A Jastrow factor for the transverse-field Ising model on an infinite chain of linked triangles

Each site has a spin ½ with Pauli matrices X, Y, Z, and a string is a product of these. H is the sum of h over all shifts of the site numbers by multiples of 3. Enclose the ground-state energy per cell, e₀, for
  (a) h = −2Z₁Z₂ − 3Z₁Z₃ − 3Z₂Z₃ − 2Z₃Z₄ − 2X₁ − 4X₂ − 4X₃
  (b) h = −2Z₁Z₂ − Z₁Z₃ − Z₂Z₃ − Z₃Z₄ − X₁ − X₂ − 2X₃
  (c) h = Z₁Z₂ + Z₁Z₃ + Z₂Z₃ + Z₃Z₄ − 5X₁ − 3X₂ − 5X₃

Bounds are rounded outwards (lower ones down, upper ones up). Percentages come from the rounded numbers as printed.

(a) Call a bond broken if its ZZ term is positive, and let ψ be the product of a factor x for each broken bond. No off-diagonal element of H is positive, so the least value of Hψ/ψ is a lower bound (Barta). Flipping a spin multiplies ψ by x for each of its bonds that breaks, and by 1/x for each that heals. Divide the size of each ZZ coupling into shares for its first and second site. Then Hψ/ψ is a sum over sites of a field term, the coefficient of X times those factors, and a bond term, the shares of the broken bonds minus those of the others. Each site can be minimized separately. Take
bond | x | shares of its two sites
1–2 | 2/3 | 1/2, 3/2
1–3 | 3/4 | 5/4, 7/4
2–3 | 2/3 | 2, 1
3–4 | 4/5 | 3/2, 1/2
Each line names a site's bonds, up to shifts, and gives its field term plus its bond term for every pattern, in binary order with 1 for broken (00, 01, 10, 11 for two bonds):
  site 1 (3–4, 1–2, 1–3), x = (4/5, 2/3, 3/4), shares (1/2, 1/2, 5/4): −4/5 − 9/4, −64/45 + 1/4, −9/5 − 5/4, −16/5 + 5/4, −5/4 − 5/4, −20/9 + 5/4, −45/16 − 1/4, −5 + 9/4; least −49/16
  site 2 (1–2, 2–3), x = (2/3, 2/3), shares (3/2, 2): −16/9 − 7/2, −4 + 1/2, −4 − 1/2, −9 + 7/2; least −11/2
  site 3 (1–3, 2–3, 3–4), x = (3/4, 2/3, 4/5), shares (7/4, 1, 3/2): −8/5 − 17/4, −5/2 − 5/4, −18/5 − 9/4, −45/8 + 3/4, −128/45 − 3/4, −40/9 + 9/4, −32/5 + 5/4, −10 + 17/4; least −117/20
So e₀ ≥ −49/16 − 11/2 − 117/20 = −14.4125.

For an upper bound, take these blocks side by side (unnormalized, with Z = 1 on ↑), repeated every three sites:
  6|↑⟩ + |↓⟩ on site 1, with ⟨X₁⟩ = 12/37, ⟨Z₁⟩ = 35/37
  7|↑↑⟩ + 2|↑↓⟩ + 3|↓↑⟩ + |↓↓⟩ on sites 2 and 3, with ⟨X₂⟩ = 46/63, ⟨Z₂⟩ = 43/63, ⟨X₃⟩ = 34/63, ⟨Z₃⟩ = 53/63, ⟨Z₂Z₃⟩ = 37/63
A term's mean is the product of its parts' means in the blocks. This gives ⟨h⟩ = −2·(35/37)·(43/63) − 3·(35/37)·(53/63) − 3·(37/63) − 2·(53/63)·(35/37) − 2·(12/37) − 4·(46/63) − 4·(34/63) ≤ −12.7601.

Hence −14.4125 ≤ e₀ ≤ −12.7601, a gap of 13% of the trial energy's depth below the spectrum's mean (at 0). A ring of 12 sites gives −12.902 (uncertified).

(b) Take
bond | x | shares of its two sites
1–2 | 3/5 | 1, 1
1–3 | 4/5 | 1/4, 3/4
2–3 | 3/5 | 1/4, 3/4
3–4 | 4/5 | 3/4, 1/4
The site terms are
  site 1 (3–4, 1–2, 1–3), x = (4/5, 3/5, 4/5), shares (1/4, 1, 1/4): −48/125 − 3/2, −3/5 − 1, −16/15 + 1/2, −5/3 + 1, −3/5 − 1, −15/16 − 1/2, −5/3 + 1, −125/48 + 3/2; least −471/250
  site 2 (1–2, 2–3), x = (3/5, 3/5), shares (1, 1/4): −9/25 − 5/4, −1 − 3/4, −1 + 3/4, −25/9 + 5/4; least −7/4
  site 3 (1–3, 2–3, 3–4), x = (4/5, 3/5, 4/5), shares (3/4, 3/4, 3/4): −96/125 − 9/4, −6/5 − 3/4, −32/15 − 3/4, −10/3 + 3/4, −6/5 − 3/4, −15/8 + 3/4, −10/3 + 3/4, −125/24 + 9/4; least −1509/500
So e₀ ≥ −471/250 − 7/4 − 1509/500 = −6.652.

For an upper bound, take these blocks side by side, repeated every three sites:
  7|↑⟩ + |↓⟩ on site 1, with ⟨X₁⟩ = 7/25, ⟨Z₁⟩ = 24/25
  5|↑⟩ + |↓⟩ on site 2, with ⟨X₂⟩ = 5/13, ⟨Z₂⟩ = 12/13
  3|↑⟩ + |↓⟩ on site 3, with ⟨X₃⟩ = 3/5, ⟨Z₃⟩ = 4/5
This gives ⟨h⟩ = −2·(24/25)·(12/13) − (24/25)·(4/5) − (12/13)·(4/5) − (4/5)·(24/25) − 7/25 − 5/13 − 2·(3/5) = −9606/1625 ≤ −5.9113.

Hence −6.652 ≤ e₀ ≤ −5.9113, a gap of 13% of the trial energy's depth below the spectrum's mean (at 0). A ring of 12 sites gives −5.941.

(c) Take
bond | x | shares of its two sites
1–2 | 7/8 | 3/4, 1/4
1–3 | 7/8 | 1/2, 1/2
2–3 | 7/8 | 1/4, 3/4
3–4 | 7/8 | 1/2, 1/2
The site terms are
  sites 1 (3–4, 1–2, 1–3) and 3 (1–3, 2–3, 3–4), x = (7/8, 7/8, 7/8), shares (1/2, 3/4, 1/2): −1715/512 − 7/4, −35/8 − 3/4, −35/8 − 1/4, −40/7 + 3/4, −35/8 − 3/4, −40/7 + 1/4, −40/7 + 3/4, −2560/343 + 7/4; least −7839/1372
  site 2 (1–2, 2–3), x = (7/8, 7/8), shares (1/4, 1/4): −147/64 − 1/2, −3, −3, −192/49 + 1/2; least −335/98
So e₀ ≥ −7839/1372 − 335/98 − 7839/1372 = −5092/343 ≥ −14.8455.

For an upper bound, take the state, repeated every three sites:
  4|↑↑↑⟩ + 5|↑↑↓⟩ + 5|↑↓↑⟩ + 5|↑↓↓⟩ + 5|↓↑↑⟩ + 5|↓↑↓⟩ + 5|↓↓↑⟩ + 4|↓↓↓⟩ on sites 1, 2 and 3, with ⟨X₁⟩ = ⟨X₂⟩ = ⟨X₃⟩ = 90/91, ⟨Z₁⟩ = ⟨Z₃⟩ = 0, ⟨Z₁Z₂⟩ = ⟨Z₁Z₃⟩ = ⟨Z₂Z₃⟩ = −9/91
This gives ⟨h⟩ = −9/91 − 9/91 − 9/91 − 5·(90/91) − 3·(90/91) − 5·(90/91) = −171/13 ≤ −13.1538.

Hence −14.8455 ≤ e₀ ≤ −13.1538, a gap of 13% of the trial energy's depth below the spectrum's mean (at 0). A ring of 12 sites gives −13.206.